The spin of seven strongly repelling electrons on an eight-dot piece of the triangular lattice

The dots, with one orbital each, lie on a triangular grid:

 1   2   3   4   5
   6   7   8

The 12 nearest-neighbour bonds are 1–2–3–4–5, 6–7–8, 1–6, 2–6, 2–7, 3–7, 3–8 and 4–8. The Hamiltonian is H = −t Σ hᵢⱼ + U Σ nᵢ↑nᵢ↓, where hᵢⱼ = Σσ (c†ᵢσ cⱼσ + h.c.) hops along a bond. Here t = 1, so energies are in units of t.

This finite Hubbard model holds seven electrons, and E(S) is its lowest energy with total spin S. Which spin does the ground state have at large U, and from which U on can that be proved?

Each U that suffices for the proof is rounded up, as are bounds marked ≤. Ratios come from the printed numbers.

The one-electron levels are −3.37257, −1.85665, −0.59480, 0.38025, 0.50246, 1.22381, 1.75839 and 1.95911. The fully polarized state fills the lowest seven, for an energy of −1.9591 at any U. There is one hole, and the product of the matrix elements −t is negative around the loop through dots 1, 2 and 6, so Nagaoka's sign condition fails. Let T be the hopping, P project on states with no doubly occupied dot, and Q = 1 − P. At U = ∞ only PTP is left.

S | multiplets in P | in Q | lowest of T | lowest of PTP
1/2 | 112 | 2240 | −11.2678 | −2.8671
3/2 | 112 | 1232 | −10.1705 | −2.8185
5/2 | 48 | 168 | −7.0901 | −2.6866
7/2 | 8 | 0 | −1.9591 | −1.9591

The doublet wins at U = ∞, and since that state feels no repulsion, its energy E* ≈ −2.8671 is an upper bound at every U. For another spin, let γ be the height of PTP above E*, and κ the depth of T below E*, so that Q(H − E*)Q ≥ U − κ. With B = QTP, the Schur complement shows that this spin lies above E* once U > κ + ‖B(PTP − E*)⁻¹B†‖, and more crudely once U > κ + ‖B‖²/γ. For S = 3/2 the crude value is about 7.3034 + 22.12/0.0486. Keeping all of QHQ gives the exact U at which the spin passes E*. Each value is rounded up and verified (1.9 s in all), and covers every larger U. S = 7/2 has no states in Q, and stays above E*.

S | κ | γ | ‖B‖² | U that suffices: crude | with the resolvent | with all of QHQ
3/2 | 7.3034 | 0.0486 | 22.12 | 463 | 417 | 409
5/2 | 4.2230 | 0.1805 | 14.75 | 86.0 | 84.8 | 79.3

So the ground state is a doublet for every U ≥ 409. The crude test asks for 1.13 times that, and the resolvent for 1.02 times. The doublet's own energy is lower at finite U, and an upper bound found at one U holds for all smaller U. Using it in place of E* extends the proof a step at a time.

from U | E(1/2) ≤ | first other spin to reach it | proved down to U
409 | −2.9241 | 3/2 | 188
188 | −2.9916 | 3/2 | 115
115 | −3.0712 | 3/2 | 77.9
77.9 | −3.1692 | 3/2 | 56
56 | −3.2877 | 3/2 | 41.7
41.7 | −3.4315 | 3/2 | 31.8
31.8 | −3.6047 | 3/2 | 24.8
24.8 | −3.8070 | 3/2 | 19.7

Together these prove S = 1/2 for all U ≥ 19.7, where we stop. Uncertified values of E(S) − E*, for the spins that depend on U, are:

U | S = 1/2 | S = 3/2 | S = 5/2
10 | −2.161 | −1.826 | −1.076
20 | −1.155 | −0.924 | −0.500
50 | −0.471 | −0.343 | −0.103
100 | −0.235 | −0.149 | 0.037
200 | −0.117 | −0.050 | 0.108
500 | −0.047 | 0.009 | 0.152
1000 | −0.023 | 0.029 | 0.166

Other electron numbers N < 8 go the same way. Near ties at U = ∞ are left undecided.

N | E* | other S | κ | γ | ‖B‖² | U with the resolvent | with all of QHQ
2 | −5.6309 (S = 0) | 1 | −0.4017 | 0.4017 | 0.00 | 0 | 0
3 | −6.6241 (S = 1/2) | 3/2 | −0.8001 | 0.8001 | 0.00 | 0 | 0
4 | −6.8705 (S = 0) | 1 | 2.3261 | 0.1439 | 15.74 | 91.5 | 85.5
4 | the same | 2 | −1.4267 | 1.4267 | 0.00 | 0 | 0
5 | −6.3855 (S = 1/2) | 3/2 | 2.4308 | 0.5992 | 15.71 | 26 | 20.4
5 | the same | 5/2 | −1.4442 | 1.4442 | 0.00 | 0 | 0
6 | −4.950 (S = 0 or 1, within 0.01) | – | – | – | – | – | –